Delsarte–Yudin bounds for 74 particles on the sphere S⁷ with the Riesz repulsion 1/r^(3/2)

N = 74 classical particles lie on the unit sphere in ℝ⁸, and r is the chord between two. The energy E sums 1/r^(3/2) over all 2701 pairs, and E₀ is its minimum.

Bounds are rounded outwards (lower ones down, upper ones up). Gaps come from the printed bounds, and shares of the gap are rounded so that they add up.

With t = x·y = 1 − r²/2, a pair has f(t) = 1/(2 − 2t)^(3/4). The zonal polynomials of S⁷ are P₁ = t, P₂ = (8t² − 1)/7, P₃ = (10t³ − 3t)/7, P₄ = (40t⁴ − 20t² + 1)/21, P₅ = (56t⁵ − 40t³ + 5t)/21, P₆ = (896t⁶ − 840t⁴ + 180t² − 5)/231, … By the addition theorem, each structure factor S_k = 1 + (1/37) Σ_pairs P_k(t) is a sum of squares. For h = Σ c_k P_k,
E = 2738 c₀ − 37 h(1) + Σ_pairs (f − h) + 37 Σ_(k≥1) c_k S_k,
so E₀ ≥ 2738 c₀ − 37 h(1) if h ≤ f and c₁, c₂, … ≥ 0.

Where should h touch f? The uniform moments are ⟨t^j⟩ = 0, 1/8, 0, 3/80, 0, 1/64, … If S₁ to S_m vanished, a particle's 73 partners would have Σ t^j = 74⟨t^j⟩ − 1 = −1, 33/4, −1, 71/40, −1, 5/32, … up to j = m. Rule m, the Gauss or Radau quadrature for these sums, puts w partners at each root t of a polynomial. As f's derivatives are nonnegative, its Hermite interpolant there is an h ≤ f. Each has c_k ≥ 0, and proves E₀ ≥ 37 Σ w f. The last column is the rule's own 1 + Σ w P_(m+1)(t), which no real configuration can make negative. All entries are calculated from the unrounded t and w.
m | polynomial | t (w) | f(t) | lower bound | S_(m+1)
1 | 73t + 1 | −0.014 (73) | 0.5886 | 1589 | −9.4
2 | (t + 1)(288t − 29) | −1 (7.59), 0.101 (65.41) | 0.3536, 0.6439 | 1657.5 | −9.3
3 | 260t² + 28t − 29 | −0.392 (32.17), 0.284 (40.83) | 0.4639, 0.7643 | 1706.83 | −1.4
4 | (t + 1)(290t² − 2t − 29) | −1 (1.06), −0.313 (36.28), 0.320 (35.67) | 0.3536, 0.4848, 0.7938 | 1712.10 | −0.12
5 | 150t³ + 140t² − 17t − 14 | −0.949 (1.33), −0.306 (36.32), 0.322 (35.35) | 0.3605, 0.4868, 0.7954 | 1712.278 | 3.4
At m = 6, the rule has a root outside (−1, 1). Rule 5 has S₇ = 0.47, S₈ = 0.59, S₉ = 0.52, S₁₀ = 1.7, S₁₁ = 0.78, and nothing negative up to k = 20, so by duality those degrees add nothing.

For an explicit h of degree 5, round the nodes to −0.9, −0.9, −0.3, −0.3, 0.3, 0.3 (doubled where h is tangent). Calculated unrounded and shown to 5 decimals, f's divided differences are
order 0: 0.36742, 0.36742, 0.48839, 0.48839, 0.77697, 0.77697
order 1: 0.14503, 0.20162, 0.28177, 0.48096, 0.83247
order 2: 0.09432, 0.13357, 0.33199, 0.58585
order 3: 0.06542, 0.16535, 0.42309
order 4: 0.08327, 0.21479
order 5: 0.10959
h = 0.36742 + 0.14503(t + 0.9) + 0.09432(t + 0.9)² + 0.06542(t + 0.9)²(t + 0.3) + 0.08327(t + 0.9)²(t + 0.3)² + 0.10959(t + 0.9)²(t + 0.3)²(t − 0.3)
= 0.59392 + 0.44377t + 0.4025t² + 0.40337t³ + 0.31342t⁴ + 0.10959t⁵
= 0.65598 + 0.57848 P₁ + 0.48931 P₂ + 0.33715 P₃ + 0.16455 P₄ + 0.0411 P₅.
Here f − h = (t + 0.9)²(t + 0.3)²(t − 0.3)² f⁽⁶⁾(ξ)/720 ≥ 0, h(1) = 2.26657 and E₀ ≥ 1712.2.

The best of 1000 numerical descents has, numerically, 3 kinds of site (48 + 20 + 6). Its pairs lie at t = −1 (×37), −0.391 (×72), −0.390 (×144), −0.348 (×120), −1/3 (×90), −0.330 (×480), −0.261 (×360), 0 (×132), 0.261 (×360), 0.330 (×480), 1/3 (×90), 0.348 (×120), 0.390 (×144), 0.391 (×72), where f = 0.3536, 0.4641, 0.4645, 0.4754, 0.4792, 0.4802, 0.4997, 0.5946, 0.7459, 0.8027, 0.8059, 0.8193, 0.8615, 0.8629 (at the unrounded t). Its verified energy gives 1712.278 ≤ E₀ ≤ 1713.264. Random positions average 1800.01, so the correlation energy (the amount that the upper bound saves) is 86.75. Relative to the correlation energy, the gap is 143% at degree 1, 64% at 2, 7.4% at 3, 1.3% at 4 and 1.1% at 5.

Of the remaining gap of 0.986, Σ (f − h) supplies 41.7% (all shares are uncertified, and from unrounded values). Here the trial's pairs are assigned to the relaxed optimum's nearest shell in t:
r | partners, relaxed | partners, trial | share of gap
1.165 | 35.4 | 34.22 | 25.5%
1.616 | 36.3 | 37.78 | 15.8%
1.974 | 1.33 | 1 | 0.4%
The S_k supply 58.3%. Forbidding P_k at degree 5 adds the last column to the relative gap. A 0 means zero within the solvers' tolerance.
k | c_k | relaxed S_k | trial S_k | share of gap | loss
1 | 0.580 | 0 | 0 | 0% | 609%
2 | 0.494 | 0 | 0.00021 | 0.4% | 141%
3 | 0.344 | 0 | 0 | 0% | 56%
4 | 0.168 | 0 | 0.092 | 57.9% | 6.3%
5 | 0.0411 | 0 | 0 | 0% | 0.20%

No slack term can exceed the gap, so a ground state has every r ≥ 0.5 (by interval bounds on the last f − h; the trial's least is 1.103) and S₁ ≤ 0.986/(37c₁) ≤ 0.046, or |Σx| ≤ 1.9.